4 fermions (3 up, 1 down) with Coulomb and harmonic forces in 3D

In the 3D continuum (ħ = 1), 4 fermions (3 up, 1 down) have H = Σ pᵢ²/2 + Σ (−1/rᵢⱼ + 2rᵢⱼ²), with 6 pairs. Bound the lowest energy E at zero total momentum.

Final and intermediate bounds are rounded outwards (lower ones down, upper ones up), with their coefficients rounded in the safe direction. Gaps come from the printed numbers.

1. Hall and Post's identity. At zero total momentum Σ pᵢ² = Σ (pᵢ − pⱼ)²/4, so H is 1/2 of a sum over pairs of h = −∇² − 2/r + 4r². Total spin at least 1 makes at least 3·4·2/8 + 1 = 4 of the 6 pairs triplets on average, and those are odd in r. Odd levels lie higher, so that least number is the worst case.

2. A Coulomb envelope. Positive powers of r are convex in 1/r, so they lie above their tangents, and −∇² − g/r ≥ −g²/(2ℓ + 2)² at angular momentum ℓ.
Touching at r = 0.57, h ≥ −∇² + 3.8988 − 3.481544/r ≥ 3.8988 − 3.481544²/4 ≥ 0.868 for even pairs.
Touching at r = 0.94, h ≥ −∇² + 10.6032 − 8.644672/r ≥ 10.6032 − 8.644672²/16 ≥ 5.932 for odd pairs.
So E ≥ 0.868 + 2·5.932 ≥ 12.73.

3. Local energies. If φu > 0 and Q = r(h − ε)(φu)/φ ≥ 0, then h ≥ ε at that angular momentum, by Barta's inequality. The polynomial u is the series solution of Q = 0, cut off and rounded down.
Even pairs are lowest at ℓ = 0.
ε = 2.1, φ = exp(−1.7r − 0.5r²): Q = −ru″ − (2 − 3.4r − 2r²)u′ + (1.4 − 1.99r − 3.4r² + 3r³)u.
Then u = 1 + 0.7r gives Q ≥ 1.37r − 3.393r² + 0.62r³ + 2.1r⁴ ≥ r(r − 0.6421)²(3.3168 + 2.1r), term by term.
ε = 2.30, φ = exp(−1.6r − 0.8r²): Q = −ru″ − (2 − 3.2r − 3.2r²)u′ + (1.2 − 0.06r − 5.12r² + 1.44r³)u.
Then u = 1 + 0.6r + 0.43r² gives Q ≥ 0.032r² + 1.09r³ − 1.34r⁴ + 0.619r⁵ ≥ 0, as 1.34² ≤ 4·1.09·0.619.
ε = 2.41, φ = exp(−1.7r − 0.8r²): Q = −ru″ − (2 − 3.4r − 3.2r²)u′ + (1.4 − 0.5r − 5.44r² + 1.44r³)u.
Then u = 1 + 0.7r + 0.476r² + 0.0294r³ gives Q ≥ 0.004r + 0.0004r² + 0.7814r³ − 1.314r⁴ + 0.5255r⁵ + 0.04233r⁶ ≥ r³(r − 1.11)²(0.6194 + 0.04233r), term by term.
Odd pairs are lowest at ℓ = 1.
ε = 7.60, φ = r·exp(−0.99r − 0.8r²): Q = −ru″ − (4 − 1.98r − 3.2r²)u′ + (1.96 − 0.5801r − 3.168r² + 1.44r³)u.
Then u = 1 + 0.49r gives Q ≥ 1.35r − 1.89r² − 0.113r³ + 0.705r⁴ ≥ r(r − 1.01)²(1.311 + 0.705r), term by term.
ε = 7.73, φ = r·exp(−1.4r − 0.8r²): Q = −ru″ − (4 − 2.8r − 3.2r²)u′ + (3.6 − 1.69r − 4.48r² + 1.44r³)u.
Then u = 1 + 0.9r + 0.407r² gives Q ≥ 0.6234r² − 0.6751r³ − 0.5274r⁴ + 0.5860r⁵ ≥ r²(r − 0.99)²(0.632 + 0.5860r), term by term.
ε = 7.76, φ = r·exp(−1.7r − 0.8r²): Q = −ru″ − (4 − 3.4r − 3.2r²)u′ + (4.8 − 2.65r − 5.44r² + 1.44r³)u.
Then u = 1 + 1.2r + 0.719r² + 0.1978r³ gives Q ≥ 0.57525r³ − 0.80865r⁴ − 0.040672r⁵ + 0.28483r⁶ ≥ r³(r − 1.022)²(0.54152 + 0.28483r), term by term.
The first polynomials give E ≥ 2.1 + 2·7.60 = 17.3, and the last E ≥ 2.41 + 2·7.76 = 17.93.

4. A trial state. Fill the unit oscillator's orbitals, labelled by Cartesian quanta: (0,0,0) (1,0,0) (0,1,0) for spin up; (0,0,0) for spin down. The pair distribution follows from the form factors ⟨a|e^(ik·r)|b⟩, quoted without e^(−x/2), where x = k²/2. Each mode contributes the Laguerre polynomial Lₙ(y) on the diagonal, and the squared modulus (m!/n!)y^(n−m)[Lₘ^(n−m)(y)]² between m < n quanta, with y half the square of that component of k. The squared form factors between different orbitals average to x/3 for (0,0,0)(1,0,0), (0,0,0)(0,1,0); x²/15 for (1,0,0)(0,1,0).
Averaged over directions, the square of the diagonal form factors' sum is 16 − 16x/3 + 8x²/15.
Exchange removes the sum of all squared moduli, 3 + 8x²/15 (spin up) and 1 (spin down).
Halving the rest, Σ⟨e^(ik·rᵢⱼ)⟩ = (6 − 8x/3)e^(−x). By Fourier transformation, xʲe^(−x) adds to ⟨rˢ⟩ the Gaussian's value times (−s/2)(1 − s/2)…(j − 1 − s/2).
In Σ⟨1/rᵢⱼ⟩ the powers of x count as 1, 1/2 times √(2/π), which gives (6 − 4/3)·√(2/π) ≥ 3.7234.
In Σ⟨rᵢⱼ²⟩ the powers of x count as 1, −1 times 3, which gives (6 + 8/3)·3 = 26.
No particle can lose a quantum, so the centre of mass is in its ground state, and the relative motion has the oscillator energy 2 + 9/2 = 13/2, half of it kinetic.

5. The upper bound. Stretching that state by t gives ⟨H⟩ ≤ 13/(4t²) − 3.7234/t + 52t². At t = 0.46, E ≤ 18.27.

Result: 17.93 ≤ E ≤ 18.27. Relative to the trial state's kinetic energy, (13/4)/0.46² ≈ 15.4, the gaps are 36.0% (Coulomb envelope), 6.3% (first polynomial) and 2.2% (last polynomial). The pair's numerical solution, which guided each ε, would give 18.04 (uncertified).

Second case. 4 fermions (3 up, 1 down) have H = Σ pᵢ²/2 + Σ (−1/rᵢⱼ + 8rᵢⱼ²), with 6 pairs.

1. Hall and Post's identity. At zero total momentum Σ pᵢ² = Σ (pᵢ − pⱼ)²/4, so H is 1/2 of a sum over pairs of h = −∇² − 2/r + 16r². Total spin at least 1 makes at least 3·4·2/8 + 1 = 4 of the 6 pairs triplets on average, and those are odd in r.

2. A Coulomb envelope.
Touching at r = 0.43, h ≥ −∇² + 8.8752 − 4.544224/r ≥ 8.8752 − 4.544224²/4 ≥ 3.712 for even pairs.
Touching at r = 0.68, h ≥ −∇² + 22.1952 − 12.061824/r ≥ 22.1952 − 12.061824²/16 ≥ 13.102 for odd pairs.
So E ≥ 3.712 + 2·13.102 ≥ 29.91.

3. Local energies.
Even pairs are lowest at ℓ = 0.
ε = 6.7, φ = exp(−1.1r − 1.6r²): Q = −ru″ − (2 − 2.2r − 6.4r²)u′ + (0.2 + 1.69r − 7.04r² + 5.76r³)u.
Then u = 1 + 0.1r gives Q ≥ 1.93r − 6.24r² + 5.05r³ + 0.576r⁴ ≥ 0, as 6.24² ≤ 4·1.93·5.05.
ε = 7.07, φ = exp(−2.1r − 1.6r²): Q = −ru″ − (2 − 4.2r − 6.4r²)u′ + (2.2 − 1.88r − 13.44r² + 5.76r³)u.
Then u = 1 + 1.1r + 0.86r² gives Q ≥ 0.648r² + 0.367r³ − 5.23r⁴ + 4.95r⁵ ≥ r²(r − 0.67)²(1.40 + 4.95r), term by term.
ε = 7.10, φ = exp(−2.4r − 1.6r²): Q = −ru″ − (2 − 4.8r − 6.4r²)u′ + (2.8 − 3.26r − 15.36r² + 5.76r³)u.
Then u = 1 + 1.4r + 1.23r² + 0.357r³ gives Q ≥ 0.004r² + 2.130r³ − 5.139r⁴ + 1.601r⁵ + 2.056r⁶ ≥ r³(r − 0.690)²(4.438 + 2.056r), term by term.
Odd pairs are lowest at ℓ = 1.
ε = 16.5, φ = r·exp(−1.3r − 1.6r²): Q = −ru″ − (4 − 2.6r − 6.4r²)u′ + (3.2 − 2.19r − 8.32r² + 5.76r³)u.
Then u = 1 + 0.8r gives Q ≥ 2.45r − 4.96r² − 0.896r³ + 4.60r⁴ ≥ r(r − 0.67)²(5.26 + 4.60r), term by term.
ε = 16.77, φ = r·exp(−1.9r − 1.6r²): Q = −ru″ − (4 − 3.8r − 6.4r²)u′ + (5.6 − 4.38r − 12.16r² + 5.76r³)u.
Then u = 1 + 1.4r + 0.878r² gives Q ≥ 2.257r² − 3.872r³ − 2.613r⁴ + 5.057r⁵ ≥ r²(r − 0.7060)²(4.5274 + 5.057r), term by term.
ε = 16.83, φ = r·exp(−2.4r − 1.6r²): Q = −ru″ − (4 − 4.8r − 6.4r²)u′ + (7.6 − 6.59r − 15.36r² + 5.76r³)u.
Then u = 1 + 1.9r + 1.697r² + 0.7481r³ gives Q ≥ 0.0016r² + 3.5725r³ − 5.6884r⁴ − 1.7161r⁵ + 4.3090r⁶ ≥ r³(r − 0.81)²(5.26 + 4.3090r), term by term.
The first polynomials give E ≥ 6.7 + 2·16.5 = 39.7, and the last E ≥ 7.10 + 2·16.83 = 40.76.

4. A trial state. As in the last case.

5. The upper bound. Stretching that state by t gives ⟨H⟩ ≤ 13/(4t²) − 3.7234/t + 208t². At t = 0.335, E ≤ 41.19.

Result: 40.76 ≤ E ≤ 41.19. Relative to the trial state's kinetic energy, (13/4)/0.335² ≈ 29.0, the gaps are 38.9% (Coulomb envelope), 5.1% (first polynomial) and 1.5% (last polynomial). The pair's numerical solution would give 40.97 (uncertified).